LiHe₃⁸⁺ as an irregular cluster: a lower bound from the local energy of a combination of Slater functions

An electron moves around these fixed nuclei, with positions (x, y, z) in bohr:
  1: charge 3 at (−0.6, 0.1, 0.1)
  2: charge 2 at (0.1, −0.8, −0.3)
  3: charge 2 at (0.5, 0.8, −0.3)
  4: charge 2 at (1.6, −0.2, 0.1)
E is the ground-state energy. In atomic units, without the constant repulsion between the nuclei, H = −∇²/2 + V, where V is the sum over the nuclei of −(charge)/(distance from the nucleus). Write Δ for ∇².
A variational calculation with many Gaussians gives E ≈ −8.73 (computed). The task is to prove a lower bound without a basis set.

Terms that are alike share a coefficient, and are written as sums:
  Σ is over all the nuclei
  Σ_A is over nucleus 1
  Σ_B is over nucleus 2
  Σ_C is over nucleus 3
  Σ_K is over the pair (1, 2), 1.2 apart
  Σ_L is over the pair (1, 3), 1.4 apart
  Σ_M is over the pair (3, 4), 1.5 apart
  Σ_N is over the pair (2, 3), 1.6 apart
  Σ_O is over the pair (2, 4), 1.7 apart
  Σ_P is over the pair (1, 4), 2.2 apart
  Σ_T is over the triple (1, 2, 3)
Inside a sum, a, b and d are the electron's distances from the first, second and third nucleus. So |∇a| = 1 and Δa = 2/a, and c = ∇a·∇b is the cosine of the angle between the directions to the two nuclei. Also r² = x² + y² + z².

For a positive function P, which may have cusps but no kink across a surface, the local energy of φ = P is
  W = Hφ/φ = V − ΔP/(2P).
For any state ψ, integration by parts gives ⟨ψ|H − W|ψ⟩ = ∫|∇ψ − ψ∇φ/φ|²/2 ≥ 0, so E ≥ inf W (Barta's inequality). If P is a linear combination of fixed functions, W ≥ a given bound is one linear constraint on the coefficients for each point, so the best bound comes from linear programs, and needs no integrals. Only a few constraints are active. Adding a multiple of f to P changes W at the rate ((V − W)f − Δf/2)/P. The sum of these rates, weighted by the active constraints' Lagrange multipliers, is the rate at which the best bound starts to change, so it gives the coefficient's sign. The exception is an f that outgrows P far away, as a negative coefficient would then make P negative. Limits are for ε → 0⁺. Where W diverges, the constraint is that its leading coefficient is not negative, and the rates are those of that coefficient. The rates use the printed coefficients. Multipliers and optimized values are only computed. The multipliers add up to 1, apart from those where W diverges, and negligible ones are left out. “Proved” means that P > 0 and W ≥ the bound were verified for all configurations by interval arithmetic on boxes, with 1/r as a coordinate far away, and with each pole bounded through its coefficient. Proved bounds are rounded down, and the gaps and their percentages come from the bounds and E as printed.

Far away, W tends to −k²/2 if P falls off as exp(−kr), so the bound can only approach E if k ≤ √(−2E) ≈ 4.18. Start with equal orbitals on all the nuclei, P = Σ(exp(−3.7a)). At a nucleus, W has a pole with coefficient 3.7/P minus the charge. For one nucleus of each kind:
  nucleus 1: P ≈ 1.018, coefficient 0.635
  nucleus 2: P ≈ 1.016, coefficient 1.642
  nucleus 3: P ≈ 1.012, coefficient 1.656
  nucleus 4: P ≈ 1.006, coefficient 1.678
No pole is negative, and E ≥ −12.3 is proved, which leaves a gap of 3.6 to the computed E. W is lowest at (0.1, 0.03, −0.12), 0.74 from nucleus 1, which is constraint (1).

Each new term comes from a scan of simple ones, with exponents and constants sized from the variational calculation. Every candidate in turn is added, with all the coefficients roughly optimized, and is set aside if that fails or makes them very large. One of the rest is picked by how close its bound comes to the computed E, with a penalty for a long formula. The other candidates shown are sampled afterwards, favouring those that gain, but leaving out any that beat it or nearly tie. Pairs of the candidates shown are tried too, though some may be skipped. A pair is kept only if it looks clearly better than those tried that include the term picked and have no tiny coefficient. The search also tries dropping a term that it added earlier. These tries are reported only when they are adopted.

Round 1. About 220 candidates are tried for a term βf, including these:
  f = Σ_M(exp(−2.96a − 0.74b)), Δf = Σ_M((−5.92/a − 1.48/b + 0.5476(17 + 8c)) exp(−2.96a − 0.74b)).
  f = Σ_M(exp(−1.85a − 3.7b)), Δf = Σ_M((−3.7/a − 7.4/b + 3.4225(5 + 4c)) exp(−1.85a − 3.7b)).
  f = Σ_P((a + b) exp(−1.85a − 1.85b)), Δf = Σ_P((2/a − 3.7(a + b)/a + 2/b − 3.7(a + b)/b − 7.4(1 + c) + 6.845(1 + c)(a + b)) exp(−1.85a − 1.85b)). It outgrows P far away, so β ≥ 0.
  f = z exp(−3.7√(0.5 + r²))/(0.5 + r²), Δf = (−18.5z/((0.5 + r²)√(0.5 + r²)) − 10z/(0.5 + r²)² + 13.69r²z/(0.5 + r²)² + 18.5r²z/((0.5 + r²)²√(0.5 + r²)) + 8r²z/(0.5 + r²)³) exp(−3.7√(0.5 + r²)).
  f = Σ_O(b exp(−3.7a)), Δf = Σ_O((2/b − 7.4b/a + 13.69b − 7.4c) exp(−3.7a)). It outgrows P far away, so β ≥ 0.
  f = z exp(−3.7√(0.2 + r²))/(0.2 + r²), Δf = (−18.5z/((0.2 + r²)√(0.2 + r²)) − 10z/(0.2 + r²)² + 13.69r²z/(0.2 + r²)² + 18.5r²z/((0.2 + r²)²√(0.2 + r²)) + 8r²z/(0.2 + r²)³) exp(−3.7√(0.2 + r²)).
  f = r² exp(−3.7√(0.2 + r²)), Δf = (6 + 13.69r⁴/(0.2 + r²) + 3.7r⁴/((0.2 + r²)√(0.2 + r²)) − 25.9r²/√(0.2 + r²)) exp(−3.7√(0.2 + r²)). It outgrows P far away, so β ≥ 0.
With all the coefficients optimized again:
  f | rate at (1) | best β | bound
  Σ_M(exp(−2.96a − 0.74b)) | 0.13 | 0.94 | −12.2
  Σ_M(exp(−1.85a − 3.7b)) | −0.016 | no gain (meaning under about 1% of what is left to gain)
  Σ_P((a + b) exp(−1.85a − 1.85b)) | 1.1 | 9.5 | −10.1
  z exp(−3.7√(0.5 + r²))/(0.5 + r²) | −2.4 | −0.037 | −12.2
  Σ_O(b exp(−3.7a)) | −0.15 | no gain
  z exp(−3.7√(0.2 + r²))/(0.2 + r²) | −24 | −0.0038 | −12.2
  r² exp(−3.7√(0.2 + r²)) | −2.6 | no gain
Keep Σ_P((a + b) exp(−1.85a − 1.85b)), so that P = Σ(exp(−3.7a)) + β Σ_P((a + b) exp(−1.85a − 1.85b)).
With β = 9.5, E ≥ −10.14 is proved, which leaves a gap of 1.4.
At the optimum, the active constraints are:
  (1) (−0.48, −0.06, −0.05), 0.25 from nucleus 1: multiplier 0.63
  (2) (−0.35, −0.36, −0.17), 0.59 from nucleus 1: multiplier 0.37

Round 2. About 220 candidates are tried for a term γf, including these:
  f = Σ_K(ab exp(−5a − 5b)), Δf = Σ_K((2a/b + 2b/a − 10a(2 + c) − 10b(2 + c) + 2c + 50ab(1 + c)) exp(−5a − 5b)).
  f = Σ_K(exp(−2.96a − 0.74b)), Δf = Σ_K((−5.92/a − 1.48/b + 0.5476(17 + 8c)) exp(−2.96a − 0.74b)).
  f = r² exp(−3.7√(0.5 + r²)), Δf = (6 + 13.69r⁴/(0.5 + r²) + 3.7r⁴/((0.5 + r²)√(0.5 + r²)) − 25.9r²/√(0.5 + r²)) exp(−3.7√(0.5 + r²)). It outgrows P far away, so γ ≥ 0.
  f = Σ_N(exp(−1.85a − 3.7b)), Δf = Σ_N((−3.7/a − 7.4/b + 3.4225(5 + 4c)) exp(−1.85a − 3.7b)).
  f = Σ_M((a − b) exp(−3.7a)), Δf = Σ_M((2/a − 7.4(a − b)/a − 2/b + 7.4(c − 1) + 13.69(a − b)) exp(−3.7a)).
  f = y² exp(−6√(0.2 + r²)), Δf = (2 + 36r²y²/(0.2 + r²) + 6r²y²/((0.2 + r²)√(0.2 + r²)) − 42y²/√(0.2 + r²)) exp(−6√(0.2 + r²)).
  f = Σ_K(exp(−3.7b)/(0.5 + a)), Δf = Σ_K((−7.4/(b(0.5 + a)) + 13.69/(0.5 + a) − 2/(a(0.5 + a)²) + 7.4c/(0.5 + a)² + 2/(0.5 + a)³) exp(−3.7b)).
With all the coefficients optimized again:
  f | rates at (1), (2) | weighted sum | best γ | bound
  Σ_K(ab exp(−5a − 5b)) | 0.0041, 0.023 | 0.011 | 34 | −9.92
  Σ_K(exp(−2.96a − 0.74b)) | 1.2, 0.79 | 1.0 | 0.84 | −9.74
  r² exp(−3.7√(0.5 + r²)) | −0.094, 0.0075 | −0.056 | no gain
  Σ_N(exp(−1.85a − 3.7b)) | −0.017, −0.0095 | −0.014 | −2.3 | −10.11
  Σ_M((a − b) exp(−3.7a)) | 0.090, 0.042 | 0.072 | 0.38 | −10.11
  y² exp(−6√(0.2 + r²)) | −0.0250, 0.0432 | 0.00023 | no gain
  Σ_K(exp(−3.7b)/(0.5 + a)) | −0.065, 0.46 | 0.13 | no gain
Keep Σ_K(exp(−2.96a − 0.74b)), so that P = Σ(exp(−3.7a)) + β Σ_P((a + b) exp(−1.85a − 1.85b)) + γ Σ_K(exp(−2.96a − 0.74b)).
With γ = 0.8 and β = 9, E ≥ −9.76 is proved, which leaves a gap of 1.0.
At the optimum, the active constraints are:
  (1) (−0.51, 0.31, 0), 0.25 from nucleus 1: multiplier 0.54
  (2) (−0.04, 0.54, −0.23), 0.60 from nucleus 3: multiplier 0.42
  (3) (−0.17, −0.4, −0.24), 0.49 from nucleus 2: multiplier 0.04

Round 3. About 220 candidates are tried for a term δf, including these:
  f = Σ_A(a³ exp(−3.7a)), Δf = Σ_A((12a − 29.6a² + 13.69a³) exp(−3.7a)). It outgrows P far away, so δ ≥ 0.
  f = Σ_T((a + b + d) exp(−1.3a − 1.3b − 1.3d)).
  f = Σ_C(a² exp(−3.7a)), Δf = Σ_C((6 − 22.2a + 13.69a²) exp(−3.7a)). It outgrows P far away, so δ ≥ 0.
  f = Σ_T(exp(−1.3a − 1.3b − 1.3d)).
With all the coefficients optimized again:
  f | rates at (1), (2), (3) | weighted sum | best δ | bound
  Σ_A(a³ exp(−3.7a)) | −0.38, 0.16, 0.065 | −0.14 | no gain
  Σ_T((a + b + d) exp(−1.3a − 1.3b − 1.3d)) | −0.21, 0.60, 0.45 | 0.16 | 1.0 | −9.69
  Σ_C(a² exp(−3.7a)) | −0.14, 0.34, −0.031 | 0.066 | no gain
  Σ_T(exp(−1.3a − 1.3b − 1.3d)) | −0.048, 0.27, 0.25 | 0.097 | 4.9 | −9.62
Keep Σ_T(exp(−1.3a − 1.3b − 1.3d)), so that P = Σ(exp(−3.7a)) + β Σ_P((a + b) exp(−1.85a − 1.85b)) + γ Σ_K(exp(−2.96a − 0.74b)) + δ Σ_T(exp(−1.3a − 1.3b − 1.3d)).
With δ = 5, γ = 0.3 and β = 2, E ≥ −9.63 is proved, which leaves a gap of 0.90.
At the optimum, the active constraints are:
  (1) (−0.49, 0.44, 0.06), 0.36 from nucleus 1: multiplier 0.93
  (2) (−0.6, −0.48, 0.02), 0.59 from nucleus 1: multiplier 0.07

Round 4. So far k = 3.7. Try other values in P = Σ(exp(−ka)) + β Σ_P((a + b) exp(−0.5ka − 0.5kb)) + γ Σ_K(exp(−0.8ka − 0.2kb)) + δ Σ_T(exp(−ka/3 − kb/3 − kd/3)), with k/3 rounded up to two digits, optimizing the coefficients for each:
  k = 3: −11.84
  k = 3.3: −9.91
  k = 3.6: −9.61
  k = 3.7: −9.62
  k = 3.9: −9.76
  k = 4.1: −10.07
Keep k = 3.6, so that P = Σ(exp(−3.6a)) + β Σ_P((a + b) exp(−1.8a − 1.8b)) + γ Σ_K(exp(−2.88a − 0.72b)) + δ Σ_T(exp(−1.2a − 1.2b − 1.2d)).
With δ = 3, γ = 1 and β = 2, E ≥ −9.63 is proved, which leaves a gap of 0.90.

Round 5. About 220 candidates are tried for a term ηf, including these:
  f = Σ_K(b exp(−3.6a)), Δf = Σ_K((2/b − 7.2b/a + 12.96b − 7.2c) exp(−3.6a)).
  f = Σ_L((a + b)² exp(−1.8a − 1.8b)), Δf = Σ_L((4(a + b)/a − 3.6(a + b)²/a + 4(a + b)/b − 3.6(a + b)²/b + 4(1 + c) − 14.4(1 + c)(a + b) + 6.48(1 + c)(a + b)²) exp(−1.8a − 1.8b)). It outgrows P far away, so η ≥ 0.
  f = Σ_P((a + b)² exp(−1.8a − 1.8b)), Δf = Σ_P((4(a + b)/a − 3.6(a + b)²/a + 4(a + b)/b − 3.6(a + b)²/b + 4(1 + c) − 14.4(1 + c)(a + b) + 6.48(1 + c)(a + b)²) exp(−1.8a − 1.8b)). It outgrows P far away, so η ≥ 0.
  f = Σ_C(exp(−3.6a)/(1 + a)), Δf = Σ_C((−7.2/(a(1 + a)) + 12.96/(1 + a) − 2/(a(1 + a)²) + 7.2/(1 + a)² + 2/(1 + a)³) exp(−3.6a)).
  f = Σ_N(b² exp(−3.6a)), Δf = Σ_N((6 − 7.2b²/a + 12.96b² − 14.4bc) exp(−3.6a)). It outgrows P far away, so η ≥ 0.
  f = Σ_K(exp(−3.6a)/(0.5 + b)), Δf = Σ_K((−7.2/(a(0.5 + b)) + 12.96/(0.5 + b) − 2/(b(0.5 + b)²) + 7.2c/(0.5 + b)² + 2/(0.5 + b)³) exp(−3.6a)).
  f = Σ_A(exp(−6a)), Δf = Σ_A((36 − 12/a) exp(−6a)).
With all the coefficients optimized again:
  f | best η | bound
  Σ_K(b exp(−3.6a)) | 2.4 | −9.24
  Σ_L((a + b)² exp(−1.8a − 1.8b)) | no gain
  Σ_P((a + b)² exp(−1.8a − 1.8b)) | no gain
  Σ_C(exp(−3.6a)/(1 + a)) | −0.56 | −9.53
  Σ_N(b² exp(−3.6a)) | no gain
  Σ_K(exp(−3.6a)/(0.5 + b)) | −0.52 | −9.58
  Σ_A(exp(−6a)) | −0.061 | −9.57
Keep Σ_K(b exp(−3.6a)), so that P = Σ(exp(−3.6a)) + β Σ_P((a + b) exp(−1.8a − 1.8b)) + γ Σ_K(exp(−2.88a − 0.72b)) + δ Σ_T(exp(−1.2a − 1.2b − 1.2d)) + η Σ_K(b exp(−3.6a)).
With η = 2, δ = 13, γ = 9 and β = 3.1, E ≥ −9.25 is proved, which leaves a gap of 0.52.
At the optimum, the active constraints are:
  (1) (−0.41, 0.21, 0.07), 0.22 from nucleus 1: multiplier 0.654
  (2) (0.05, 0.86, −0.02), 0.53 from nucleus 3: multiplier 0.27
  (3) (0.99, 0.48, −0.16), 0.60 from nucleus 3: multiplier 0.07
  (4) (0.53, −0.79, −0.11), 0.47 from nucleus 2: multiplier 0.006

Round 6. About 220 candidates are tried for a term ζf, including these:
  f = Σ_B(exp(−6a)), Δf = Σ_B((36 − 12/a) exp(−6a)).
  f = Σ_O(exp(−3.6a)/(1 + b)), Δf = Σ_O((−7.2/(a(1 + b)) + 12.96/(1 + b) − 2/(b(1 + b)²) + 7.2c/(1 + b)² + 2/(1 + b)³) exp(−3.6a)).
  f = y exp(−6√(0.5 + r²)), Δf = (36r²y/(0.5 + r²) + 6r²y/((0.5 + r²)√(0.5 + r²)) − 30y/√(0.5 + r²)) exp(−6√(0.5 + r²)).
  f = Σ_L(exp(−3.6a)/(1 + b)), Δf = Σ_L((−7.2/(a(1 + b)) + 12.96/(1 + b) − 2/(b(1 + b)²) + 7.2c/(1 + b)² + 2/(1 + b)³) exp(−3.6a)).
With all the coefficients optimized again:
  f | rates at (1), (2), (3), (4) | weighted sum | best ζ | bound
  Σ_B(exp(−6a)) | −0.0040, −0.00079, −0.0029, −0.55 | −0.0063 | no gain
  Σ_O(exp(−3.6a)/(1 + b)) | −0.013, −0.0052, −0.016, 0.40 | −0.0086 | no gain
  y exp(−6√(0.5 + r²)) | 0.00076, 0.0020, −0.0010, 0.00073 | 0.00097 | 18 | −9.22
  Σ_L(exp(−3.6a)/(1 + b)) | 0.14, −0.015, −0.018, −0.017 | 0.086 | 3.1 | −9.08
Keep Σ_L(exp(−3.6a)/(1 + b)), so that P = Σ(exp(−3.6a)) + β Σ_P((a + b) exp(−1.8a − 1.8b)) + γ Σ_K(exp(−2.88a − 0.72b)) + δ Σ_T(exp(−1.2a − 1.2b − 1.2d)) + η Σ_K(b exp(−3.6a)) + ζ Σ_L(exp(−3.6a)/(1 + b)).
With ζ = 3, η = 1, δ = 11, γ = 6 and β = 6, E ≥ −9.09 is proved, which leaves a gap of 0.36.

So far, P = Σ(exp(−3.6a)) + 6 Σ_P((a + b) exp(−1.8a − 1.8b)) + 6 Σ_K(exp(−2.88a − 0.72b)) + 11 Σ_T(exp(−1.2a − 1.2b − 1.2d)) + Σ_K(b exp(−3.6a)) + 3 Σ_L(exp(−3.6a)/(1 + b))
gives E ≥ −9.09. The gap is 4.1% of the binding energy, −E.

The search went further. Those steps are left out, as each gained little or was not proved, but they did lead to a better bound. The best one proved is E ≥ −9.04, which leaves a gap of 0.31, and comes from
  P = Σ(exp(−3.6a)) + 9 Σ_P((a + b) exp(−1.8a − 1.8b)) + 12.4 Σ_K(exp(−2.88a − 0.72b)) + 20 Σ_T(exp(−1.2a − 1.2b − 1.2d)) + 2.4 Σ_K(b exp(−3.6a)) + 6 Σ_L(exp(−3.6a)/(1 + b)) + 6 Σ_N((a − b)² exp(−1.8a − 1.8b)).